Cutting a nine-site piece of the triangular lattice into fragments: lower bounds in the Hubbard model

The sites, with one orbital each, lie on a triangular grid:

   1   2   3
 4   5   6   7   8
           9

The 14 nearest-neighbour bonds are 1–2–3, 4–5–6–7–8, 1–4, 1–5, 2–5, 2–6, 3–6, 3–7, 6–9 and 7–9. The Hamiltonian is H = −t Σ hᵢⱼ + Σ εᵢnᵢ + U Σ nᵢ↑nᵢ↓, where hᵢⱼ = Σσ (c†ᵢσ cⱼσ + h.c.) hops along a bond. Here t = −1 and U = 3, so energies are in units of |t|. The site energy εᵢ is −1 on site 7, and 0 elsewhere.

We bound E₀, the lowest energy of this finite lattice model with nine electrons, using interacting pieces of at most six sites.

Bounds are rounded outwards (lower ones down, upper ones up), unless marked “about”. Gaps and percentages come from the printed numbers.

From above, the best determinant found gives −7.308 and a Lanczos vector of spin 1/2 over 15,876 determinants gives E₀ ≤ −8.133, with a hopping energy of −11.1. For a lower bound, put xᵢ = nᵢ − 1 and qᵢ = xᵢ²/2. Since Σxᵢ = 0, the on-site terms equal 3Σqᵢ − x₇ − 1, and any multiple μΣxᵢ can be subtracted. If H is cut into pieces, E₀ is at least the sum of their lowest eigenvalues, each taken over all electron numbers N and spins S (Anderson's bound).

Start with the stars (a site and its neighbours). A piece that lies inside a larger one is dropped. Each term is shared equally among those of the four pieces that contain it. Here μ = 0, which leaves a constant of −1.

piece | how many | N, S | energy ≥
(1/2)(h₁₂ + h₁₅ + h₂₃) + (1/3)(h₂₅ + h₂₆ + h₃₆ + h₅₆) + (3/2)q₁ + q₂ + q₃ + q₅ + (3/4)q₆ | 1 | 6, 0 | −1.757
(1/2)(h₁₂ + h₁₅) + h₁₄ + h₄₅ + (1/3)(h₂₅ + h₂₆ + h₅₆) + (3/2)q₁ + q₂ + q₅ + 3q₄ + (3/4)q₆ | 1 | 6, 0 | −2.643
(1/2)(h₂₃ + h₃₇ + h₆₇ + h₆₉ + h₇₉) + (1/3)(h₂₅ + h₂₆ + h₃₆ + h₅₆) + q₂ + q₃ + q₅ + (3/4)q₆ + (3/2)(q₇ + q₉) − (1/2)x₇ | 1 | 7, 1/2 | −2.428
(1/3)h₃₆ + (1/2)(h₃₇ + h₆₇ + h₆₉ + h₇₉) + h₇₈ + q₃ + (3/4)q₆ + (3/2)(q₇ + q₉) + 3q₈ − (1/2)x₇ | 1 | 5, 1/2 | −2.245

So E₀ ≥ −1 − 1.757 − 2.643 − 2.428 − 2.245 = −10.073. The pieces' ground states disagree: ⟨h₂₆⟩ is −1.53 in {1, 2, 4, 5, 6} but −0.50 in {2, 3, 5, 6, 7, 9} (the trial state has −0.66), and ⟨q₅⟩ is 0.109 in {2, 3, 5, 6, 7, 9} but 0.275 in {1, 2, 4, 5, 6} (the trial state has 0.160). Moving a little of a term to the piece where it contributes the higher energy raises the sum.

The next table tunes the shares, then adds a free-electron piece that spans the whole graph (its minimum is −Σ|one-electron levels|), and then lets overlapping pieces trade terms Sᵢ·Sⱼ, xᵢxⱼ and longer hops that cancel in the sum. Each entry has its own tuned μ.

pieces | how many | sites in each | equal | tuned | free piece | trades | gap/hopping energy | seconds
bonds | 14 | 2 | −23.16 | −23.06 | −12.24 | −12.24 | 37% | 1.1
stars | 4 | 5–6 | −9.99 | −9.03 | −9.03 | −8.84 | 6.4% | 6.2
connected triples | 24 | 3 | −15.10 | −11.72 | −10.65 | −10.55 | 22% | 6.2
connected sets of four | 36 | 4 | −14.40 | −9.87 | −9.76 | −9.48 | 12% | 31

For the stars, the three steps remove 52%, 0% and 10% of the equal shares' gap. Without the free piece, the tuned bonds do worse than simply dropping U, which gives about −13.82.

Here is a whole certificate on the stars, with the shares from the column “tuned” rounded. Here μ = −0.25, which leaves a constant of −1. A piece's slack is its mean in the trial state less its bound.

piece | copies | N, S | energy ≥ | slack
0.25h₁₂ + 0.1h₁₅ + 0.4h₂₃ + 0.3(h₂₅ + h₂₆) + 0.15h₃₆ + 0.2h₅₆ + 0.2q₁ + 1.3q₂ + 0.65q₃ + 0.4q₅ + 0.25q₆ − 0.05x₁ + 0.15x₂ + 0.1x₆ | 1 | 5, 1/2 | −0.995 | 0.172
0.75h₁₂ + h₁₄ + h₄₅ + 0.9h₁₅ + 0.6h₂₅ + 0.1h₂₆ + 0.3h₅₆ + 2.8q₁ + 0.75q₂ + 3q₄ + 2.25q₅ + 0.25q₆ + 0.3x₁ + 0.25x₄ + 0.45x₅ − 0.1x₆ | 1 | 6, 0 | −2.482 | 0.297
0.6(h₂₃ + h₂₆) + 0.1h₂₅ + 0.65h₃₆ + 0.4h₃₇ + 0.5(h₅₆ + h₆₇) + 0.75h₆₉ + 0.25h₇₉ + 0.95q₂ + 1.9q₃ + 0.35q₅ + 2.35q₆ + 0.5q₇ + 1.85q₉ + 0.1(x₂ + x₉) + 0.15(x₃ + x₆) − 0.2x₅ − 0.15x₇ | 1 | 7, 1/2 | −2.503 | 0.313
0.2h₃₆ + 0.6h₃₇ + 0.5h₆₇ + 0.25h₆₉ + h₇₈ + 0.75h₇₉ + 0.45q₃ + 0.15q₆ + 2.5q₇ + 3q₈ + 1.15q₉ + 0.1(x₃ + x₆) − 0.6x₇ + 0.25x₈ + 0.15x₉ | 1 | 5, 1/2 | −2.084 | 0.148

So E₀ ≥ −1 − 0.995 − 2.482 − 2.503 − 2.084 = −9.064. The slacks add up to 0.930, which is this certificate's gap up to rounding, and 34% of that lies in the piece on {2, 3, 5, 6, 7, 9}. The best entry in the table of all the cuts gives −8.84 ≤ E₀ ≤ −8.133.